BH⁵⁺ at a bond length of 1.5, lowest π state: a lower bound from the local energy, built term by term

An electron moves around two fixed nuclei on the z axis: A, of charge 5, at z = −0.75, and B, of charge 1, at z = 0.75. The boron nucleus is A, not B. The electron's distances are a from A and b from B. E is the lowest level with angular momentum 1 about the z axis. In atomic units, without the constant Coulomb energy between A and B,
  H = −∇²/2 + V, with V = −5/a − 1/b.
A large variational calculation gives E ≈ −3.73477 (computed), and the continuum for this symmetry starts at 0. The task is to prove a lower bound without a basis set.

Use the prolate spheroidal coordinates λ = 2(a + b)/3 and μ = 2(a − b)/3, and let p = λ² − μ², so that λ ≥ 1, −1 ≤ μ ≤ 1 and V = 16μ/(3p) − 8λ/p. The lowest state is unique and has no nodes beyond those that its symmetry forces, so it is χ times a function of λ and μ, where χ = x + iy. As ∇²χ = 0, ∇²(χf) = χΔf, where Δf = ∇²f + 2∇χ·∇f/χ. Then
  |∇λ|² = 16(λ² − 1)/(9p), |∇μ|² = 16(1 − μ²)/(9p), ∇λ·∇μ = 0, Δλ = 64λ/(9p), Δμ = −64μ/(9p).

The local energy of φ = χ exp(−S) is
  W = Hφ/φ = V + ΔS/2 − |∇S|²/2.
For any state ψ of this form, integration by parts gives ⟨ψ|H − W|ψ⟩ = ∫|∇ψ − ψ∇φ/φ|²/2 ≥ 0, so E ≥ inf W (Barta's inequality). Here S must be finite inside the region. It may have cusps, but no kink across a surface, which would add a delta function to W. W is concave in the coefficients of S, so optimizing them is a convex problem with one constraint for each configuration, and only a few constraints are active. Adding a multiple of f to S changes W at the rate Δf/2 − ∇S·∇f. It can raise the best bound by at most its coefficient times the sum of these rates, weighted by the active constraints' Lagrange multipliers. Limits are for ε → 0⁺. Where W diverges, the constraint is that its leading coefficient is not negative, and the rates are those of that coefficient. The rates use the printed coefficients. Multipliers and optimized values are only computed. The multipliers add up to 1, apart from those where W diverges, and negligible ones are left out. “Proved” means that W ≥ the bound, with its denominators cleared, was verified rigorously for all configurations by Bernstein subdivision. Proved bounds are rounded down, and the gaps and their percentages come from the bounds and E as printed.

Start with S = αλ + βμ, for which
  W = −8α²(λ² − 1)/(9p) − 8β²(1 − μ²)/(9p) + 8(4α − 9)λ/(9p) + 16(3 − 2β)μ/(9p).
With β = 1.5 and α = 2.25, E ≥ −4.5 is proved, which leaves a gap of 0.77 to the computed E.
At the optimum, the active constraints are:
  (1) λ = 3, μ = 1 (on the axis, 1.5 from B): W = −8α²/9 + 4α/3 − 4β/9 − 7/3, multiplier 1
  (2) λ = 1, μ = ε − 1 (at A): εW → 16α/9 + 16β/9 − 20/3, multiplier 0.87
  (3) λ = 1 + ε, μ = 1 (at B): εW → 16α/9 − 16β/9 − 4/3, multiplier 0.62
Constraint (1) lies on μ = 1, where
  W = −8α²/9 + 16(3 − 2β)/(9(λ² − 1)) + 8(4α − 9)λ/(9(λ² − 1)).

Each new term comes from a scan of simple ones, with constants sized from the variational wave function. Every candidate in turn is added, with all the coefficients roughly optimized, and one is picked by how much of the gap it closes, with a penalty for a long Δf. The other candidates shown are sampled afterwards, favouring those that gain, but leaving out any that beat it or nearly tie. Pairs of the candidates shown are tried too, though some may be skipped. A pair is kept only if it looks clearly better than those tried that include the term picked and have no tiny coefficient. The search also tries dropping a term that it added earlier, or changing any constant in it. These tries are reported only when they are adopted.

Round 1. About 45 candidates are tried for a term γf, including these:
  f = μ²/(1 + μ²), Δf = 32(1 − 8μ² − μ⁴)/(9(1 + μ²)³(λ² − μ²)).
  f = λ², Δf = 32(5λ² − 1)/(9p). It makes ε²W → −32γ²/9 at λ = 1/ε + 1, μ = 0, so γ = 0.
  f = μ⁴, Δf = 64(3μ² − 7μ⁴)/(9p).
  f = 1/(6 − μ), Δf = (32(1 − μ²)/(6 − μ)³ − 64μ/(6 − μ)²)/(9p).
  f = μ/(2 + λ), Δf = (−64μ/(2 + λ) − 64λμ/(2 + λ)² + 32μ(λ² − 1)/(2 + λ)³)/(9p).
  f = 1/(3 − μ), Δf = (32(1 − μ²)/(3 − μ)³ − 64μ/(3 − μ)²)/(9p).
  f = μ⁴/λ², Δf = 32(2μ²/λ² − μ⁴/λ⁴ − 5μ⁴/λ²)/(3p).
With all the coefficients optimized again:
  f | rates at (1), (2), (3) | weighted sum | best γ | bound
  μ²/(1 + μ²) | −0.22, −0.89, −0.89 | −1.5 | −0.48 | −3.92
  μ⁴ | −1.8, −7.1, −7.1 | −12 | −0.11 | −3.88
  1/(6 − μ) | −0.018, 0.036, −0.071 | −0.031 | −33 | −3.78
  μ/(2 + λ) | 0.032, 0.79, −0.79 | 0.23 | no gain (meaning under about 1% of what is left to gain)
  1/(3 − μ) | −0.11, 0.11, −0.44 | −0.29 | −3.5 | −3.76
  μ⁴/λ² | 0.066, −11, −11 | −16 | −0.28 | −4.00
Keep 1/(3 − μ), so that S = αλ + βμ + γ/(3 − μ).
With γ = −3.5, β = 2.034 and α = 1.97, E ≥ −3.758 is proved, which leaves a gap of 0.023.
At the optimum, the active constraints are:
  (1) λ = 1.63, μ = −0.62 (0.76 from A): multiplier 0.93
  (2) λ = 1.6, μ = 0.6 (0.75 from B): multiplier 0.07

Round 2. About 40 candidates are tried for a term δf, including these:
  f = 1/λ², Δf = −32(3/λ⁴ + 1/λ²)/(9p).
  f = μ⁵, Δf = 320(μ³ − 2μ⁵)/(9p).
  f = λ/(2 + λ), Δf = (64λ/(2 + λ) + 32(1 − 3λ²)/(2 + λ)² + 32(λ³ − λ)/(2 + λ)³)/(9p).
  f = ln(0.5 + λ), Δf = (64λ/(0.5 + λ) − 16(λ² − 1)/(0.5 + λ)²)/(9p).
  f = μ³, Δf = 32(μ − 3μ³)/(3p).
  f = 1/(3 + μ), Δf = (64μ/(3 + μ)² + 32(1 − μ²)/(3 + μ)³)/(9p).
  f = ln(10 + λ²), Δf = (32(5λ² − 1)/(10 + λ²) + 64(λ² − λ⁴)/(10 + λ²)²)/(9p).
With all the coefficients optimized again:
  f | rates at (1), (2) | weighted sum | best δ | bound
  1/λ² | 0.55, 0.53 | 0.55 | 0.020 | −3.7473
  μ⁵ | −1.1, 0.011 | −1.0 | −0.00047 | −3.7571
  λ/(2 + λ) | −0.055, −0.038 | −0.054 | −0.40 | −3.7360
  ln(0.5 + λ) | −0.14, −0.094 | −0.14 | −0.15 | −3.7369
  μ³ | −0.76, −0.91 | −0.77 | −0.0013 | −3.7567
  1/(3 + μ) | 0.015, 0.14 | 0.024 | 0.039 | −3.7568
  ln(10 + λ²) | 0.059, 0.086 | 0.061 | 0.35 | −3.7372
Keep λ/(2 + λ), so that S = αλ + βμ + γ/(3 − μ) + δλ/(2 + λ).
With δ = −0.399, γ = −3.45, β = 2.027 and α = 2.02972, E ≥ −3.736 is proved, which leaves a gap of 0.0012.
At the optimum, the active constraints are:
  (1) λ = 2.14, μ = −0.62 (1.1 from A): multiplier 0.587
  (2) λ = 1.3, μ = −0.62 (0.51 from A): multiplier 0.37
  (3) λ = 1.3, μ = 0.6 (0.53 from B): multiplier 0.04
  (4) λ = 2.1, μ = 0.6 (1.1 from B): multiplier 0.003

Round 3. About 30 candidates are tried for a term ηf, including these:
  f = μ⁶, Δf = 32(5μ⁴ − 9μ⁶)/(3p).
  f = μ⁵.
  f = 1/(3 + μ).
  f = μ/(2 + λ).
  f = μ²/(5 + λ), Δf = (32(1 − 5μ²)/(5 + λ) − 64λμ²/(5 + λ)² + 32μ²(λ² − 1)/(5 + λ)³)/(9p).
  f = μ², Δf = 32(1 − 5μ²)/(9p).
  f = λμ², Δf = 32(λ − 3λμ²)/(9p).
With all the coefficients optimized again:
  f | rates at (1), (2), (3), (4) | weighted sum | best η | bound
  μ⁶ | 0.54, 1.7, 0.34, 0.11 | 0.96 | 0.00035 | −3.73565
  μ⁵ | −0.57, −1.8, 0.017, 0.0055 | −1.0 | −0.00047 | −3.73554
  1/(3 + μ) | 0.0078, 0.025, 0.24, 0.078 | 0.024 | 0.038 | −3.73522
  μ/(2 + λ) | −0.0407, 0.144, −0.933, −0.173 | −0.0084 | no gain
  μ²/(5 + λ) | 0.036, 0.077, −0.42, −0.11 | 0.032 | 0.027 | −3.73544
  μ² | 0.18, 0.58, −2.5, −0.83 | 0.22 | 0.0061 | −3.73503
  λμ² | −0.074, 1.4, −2.7, −2.2 | 0.36 | 0.00045 | −3.73590
Keep μ², so that S = αλ + βμ + γ/(3 − μ) + δλ/(2 + λ) + ημ².
With η = 0.006, δ = −0.399, γ = −3.644, β = 2.0494 and α = 2.02933, E ≥ −3.73504 is proved, which leaves a gap of 0.00027.

In all, S = 2.02933λ + 2.0494μ − 3.644/(3 − μ) − 0.399λ/(2 + λ) + 0.006μ²
gives E ≥ −3.73504. The gap is 0.035% of the first one, and 0.0072% of the binding energy. Optimized, all the terms give −3.73503, and leaving out one that was added earlier would give:
  without 1/(3 − μ): −3.784
  without λ/(2 + λ): −3.757